Exactly solvable pieces for the SU(3) Heisenberg model on a partly bond-decorated trellis lattice, J = (1/2, 1, 1)

SU(3) spins, each with three colours, sit on the infinite trellis lattice with an extra site on each bond of one kind. Its 2D cell has three sites (A1, A2, B), and A1(1,0) is A1 shifted by (1,0) cells. Each cell's six bonds form three symmetry classes:
class 1, J₁ = 1/2: A1–A1(1,0), A2–A2(1,0) (original bonds, making chains)
class 2, J₂ = 1: A1–A2, A1–A2(1,0) (original bonds, making chains)
class 3, J₃ = 1: A1–B(0,1), A2–B (making three-site paths)
H = Σ J Pᵢⱼ counts each bond once, and Pᵢⱼ swaps two sites' colours. Bound the ground-state energy per site, e.

Decimal bounds are rounded outwards (lower ones down, upper ones up). Gaps and percentages come from the printed numbers.

Let pₖ be the mean of ⟨P⟩ over class k. The classes have 2/3, 2/3 and 2/3 bonds per site, so e = (1/3)p₁ + (2/3)p₂ + (2/3)p₃. An operator inequality on a small piece, averaged over its symmetry copies, constrains p₁, p₂ and p₃ in any state. Minimizing e under such constraints gives a lower bound. A piece's sites are numbered as listed. The sum C of all swaps within a set equals Σ (column − row) over the boxes of its Young diagram, which has at most three rows, and subsets' diagrams combine by the Littlewood–Richardson rule. Diagrams are given by row lengths, in the order of the C terms.

Single bonds allow −1 ≤ p₁, p₂, p₃ ≤ 1, so e ≥ −5/3, with the optimum p = (−1, −1, −1).

Stars.
(a) On the four-arm star {A1, A2, A1(1,0), A2(1,0), B(0,1)}, P₁₂+P₁₃+P₁₄+P₁₅ = C(1…5) − C(2…5) has minimum −2, at [2,2,1] [2,2] (C = −2, 0) and [3,1,1] [3,1] (C = 0, 2), and next −1, at [4,1] [4] (C = 5, 6). Its bonds 1–3 (class 1), 1–2, 1–4 (class 2) and 1–5 (class 3) give p₁ + 2p₂ + p₃ ≥ −2, which the last optimum's −4 violates.
By p₃ ≥ −1 and (a), e = (1/3)p₃ + (1/3)(p₁ + 2p₂ + p₃) ≥ −1/3 − 2/3 = −1, now at p = (0, −1/2, −1).

Simplices gain nothing, as p = (0, −1/2, −1) still satisfies the one inequality kept for these pieces: p₁ + 2p₂ ≥ −3, from equal weights on the triangle {A1, A2, A2(1,0)}.

Complete multipartite pieces.
(b) On the square {A1, A2, A1(−1,0), A2(1,0)} (opposite corners first), P₁₃+P₁₄+P₂₃+P₂₄ = C(1…4) − C(3,4) − C(1,2) has minimum −2, at [2,1,1] [2] [1,1] (C = −2, 1, −1) and [2,2] [2] [2] (C = 0, 1, 1), up to swapping like groups of sites, and next 0, for example at [2,1,1] [1,1] [1,1] (C = −2, −1, −1). Its bonds 1–3, 2–4 (class 1) and 1–4, 2–3 (class 2) give 2p₁ + 2p₂ ≥ −2, which the last optimum's −1 satisfies.
They gain nothing, as p = (0, −1/2, −1) still satisfies the one inequality kept for these pieces.

Pieces with weighted inner bonds.
(c) On the triangle {A1, A2, A2(1,0)}, 2(P₁₂+P₁₃) − P₂₃ = 2C(1…3) − 3C(2,3) has minimum −3, at [1³] [1,1] (C = −3, −1) and [2,1] [2] (C = 0, 1), and next 3, for example at [2,1] [1,1] (C = 0, −1). Its bonds 2–3 (class 1) and 1–2, 1–3 (class 2), counted with their weights, give −p₁ + 4p₂ ≥ −3, which the last optimum's −2 satisfies.
They gain nothing, as p = (0, −1/2, −1) still satisfies all 22 inequalities kept for these pieces. The others aren't listed here.

Trial states give upper bounds.
A group of n sites, antisymmetrized in n colours, has P = −1 inside. Between groups of n and m sites with s colours in common, ⟨P⟩ = s/(nm).
Colour {A1, A2} with 1,2, {B, A1(0,−1)} with 2,3 and {A2(0,1), B(0,1)} with 1,3, and repeat by (2,0) and (1,−1). Then p₁ = 1/4, p₂ = (−1 + 3 × 1/4)/4 = −1/16 and p₃ = (2 × (−1) + 2 × 1/4)/4 = −3/8, so e ≤ −5/24 < −0.2083.
Colour {A1, A2, B} with 1,2,3, and repeat in every cell. Then p₁ = 1/3, p₂ = (−1 + 1/3)/2 = −1/3 and p₃ = (−1 + 1/3)/2 = −1/3, so e ≤ −1/3 < −0.3333.
Random colours have e = 5/9, and the second state gains 8/9 on that.

Each row keeps the pieces above it, except in the last column. Gaps run from the exact fractions above to the −1/3 of the second state, relative to that gain.
pieces added | inequalities kept for these pieces (the strongest for each left side) | e ≥ | gap | e ≥ from these and single bonds
single bonds | 6 | −1.6667 | 150% | −1.6667
stars | 14 | −1.0000 | 75% | −1.0000
simplices | 1 | −1.0000 | 75% | −1.6667
complete multipartite pieces | 1 | −1.0000 | 75% | −1.3334
pieces with weighted inner bonds | 22 | −1.0000 | 75% | −1.1667
The last column also rests on:
  3p₁ + 4p₂ + p₃ ≥ −4, from weights 2 (3–4, 3–5) and 1 (1–2, 1–3, 1–4, 1–5) on the 5-site piece {A1, B(0,1), A2(1,0), A2, A1(1,0)}
  for complete multipartite pieces, e = (1/3)p₂ + (2/3)p₃ + (1/6)(2p₁ + 2p₂) ≥ −1/3 − 2/3 − 1/3 = −4/3
  for pieces with weighted inner bonds, e = (13/24)p₃ + (1/24)(−p₁ + 4p₂) + (1/8)(3p₁ + 4p₂ + p₃) ≥ −13/24 − 1/8 − 1/2 = −7/6
Of the inequalities kept in all rows together, 33 aren't printed above, as no bound in the table needs them.

So −1.0000 ≤ e ≤ −0.3333. The second state leaves slack 2/3 in p₃ ≥ −1 and 4/3 in (a). Multiplied by 1/3 and 1/3, that is 33% and 67% of the gap of 2/3. With e ≤ −1/3, single bonds and the lettered inequalities force p₂ ≥ −0.800; p₃ ≤ 0.400.

Varying J₃ alone also uses:
  2p₁ + 2p₂ + p₃ ≥ −2, from equal weights on the five-arm star {A1, A2, A1(1,0), A1(−1,0), A2(1,0), B(0,1)}
The bound is then a broken line:
J₃ | optimal p | e ≥
0 to 3/10 | (−1/5, −4/5, 0) | −3/5
3/10 to 1/2 | (0, −3/4, −1/2) | −1/2 − (1/3)J₃
1/2 to 2 | (0, −1/2, −1) | −1/3 − (2/3)J₃